When do the charges 1 and −2 bind the state (0,2,0)?

An electron in ℝ³ has H = −½Δ − 1/r_A + 2/r_B in atomic units, with A and B fixed R apart. In ξ = (r_A+r_B)/R and η = (r_B−r_A)/R, that state has axial angular momentum m = 0, no node in ξ and 2 nodes in η. We enclose the critical distance R* beyond which its energy E is negative.

Bounds are rounded outwards (lower ones down, upper ones up). Gaps and percentages come from the printed bounds, and the last table's shares are rounded down.

Far apart it is A's n = 3 parabolic state with n₁ = 0 and n₂ = 2, and E ≈ −1/18 + 2/R + 18/R², whose first two terms cancel at R = 36. By scaling, a level once bound stays so as R grows. At zero energy, 2r_Ar_B·H splits into X = −∂(ξ²−1)∂ + Rξ and Y = −∂(1−η²)∂ − 3Rη. The state is bound exactly when X's lowest eigenvalue α and Y's third β have α + β < 0.
Put κ² = 2R and x = κ(ξ−1). Expand in Laguerre functions, f = e^(−x/2) Σ cₖLₖ(x). X is the diagonal κ(2k+1) + κ²/2 + ¼, plus D†D with D = x d/dx + ½. D†D is a sum of squares, Σ ¼[k·cₖ₋₁ − (k+1)cₖ₊₁]². On series Σ (2l+1)uₗPₗ(η) of Legendre polynomials, Y has the form Σ [(2l+1)(l²+l−3R)uₗ² + 3R(l+1)(uₗ−uₗ₊₁)²]. Dropping squares lowers every eigenvalue, setting coefficients to zero raises it, and the negative pivots of Gaussian elimination count a form's negative eigenvalues. Forms are shown rounded, but their pivots come from the exact ones.

Take κ = 9.1, so R = 41.405, and drop the squares that reach k ≥ 2 or l ≥ 12. X − 50 leaves a tail ≥ 37.1 and
0.755c₀² + 18.96c₁² + 0.25c₁²,
with the pivots 0.755 (c₀), 19.2 (c₁), so α ≥ 50. Y + 50 leaves a tail ≥ 81.7 and this matrix:
l | diagonal | to l+1 | pivot
0 | 50 | −124.2 | 50.0
1 | 156 | −248.4 | −153
2 | 280 | −372.6 | 684
3 | 434 | −496.9 | 231
4 | 630 | −621.1 | −438
5 | 880 | −745.3 | 1760
6 | 1196 | −869.5 | 880
7 | 1590 | −993.7 | 731
8 | 2074 | −1118 | 724
9 | 2660 | −1242 | 933
10 | 3360 | −1366 | 1707
11 | 2695 | – | 1601
With 2 negative pivots, β ≥ −50, so R* ≥ 41.405.

Take κ = 9.5, so R = 45.125, and zero the coefficients with k ≥ 2 or l ≥ 12. X − 56 leaves the form
−1.125c₀² + 17.88c₁² + 0.25c₁² + 0.25c₀² + 0.25(2c₁)²,
with the pivots −0.875 (c₀), 19.1 (c₁), so α < 56. Y + 56 leaves this matrix:
l | diagonal | to l+1 | pivot
0 | 56 | −135.4 | 56.0
1 | 174 | −270.8 | −153
2 | 310 | −406.1 | 788
3 | 476 | −541.5 | 267
4 | 684 | −676.9 | −415
5 | 946 | −812.3 | 2050
6 | 1274 | −947.6 | 952
7 | 1680 | −1083 | 737
8 | 2176 | −1218 | 584
9 | 2774 | −1354 | 233
10 | 3486 | −1489 | −4376
11 | 4324 | – | 4831
With 3 negative pivots, β < −56, so R* < 45.125.

With R tuned, longer cuts close in on R*:
Laguerre terms | Legendre terms | R* ≥ | R* < | gap/R* | time
2 | 4 | 15.4 | none | – | 10 ms
2 | 6 | 24.6 | none | – | 8 ms
2 | 8 | 36.7 | 61.0 | 56% | 9 ms
2 | 10 | 40.9 | 44.5 | 8.3% | 9 ms
2 | 12 | 43.08 | 43.48 | 0.92% | 10 ms
3 | 14 | 43.4419 | 43.4437 | 0.0041% | 20 ms
4 | 16 | 43.44300 | 43.44340 | 0.00092% | 20 ms
6 | 16 | 43.4433727 | 43.4433790 | 1.5×10⁻⁵% | 20 ms
The estimate 36 was 17% too small.

Past 43.4, separation at E < 0 encloses the energy:
R | E | share of −1/18, at least | large-R series
48 | [−0.00588, −0.00587] | 10% | −0.00608
56 | [−0.0139, −0.0138] | 24% | −0.0141
70 | [−0.0231, −0.0230] | 41% | −0.0233
87 | [−0.0301, −0.0300] | 54% | −0.0302
130 | [−0.0391, −0.0390] | 70% | −0.0391
220 | [−0.0461, −0.0460] | 82% | −0.0461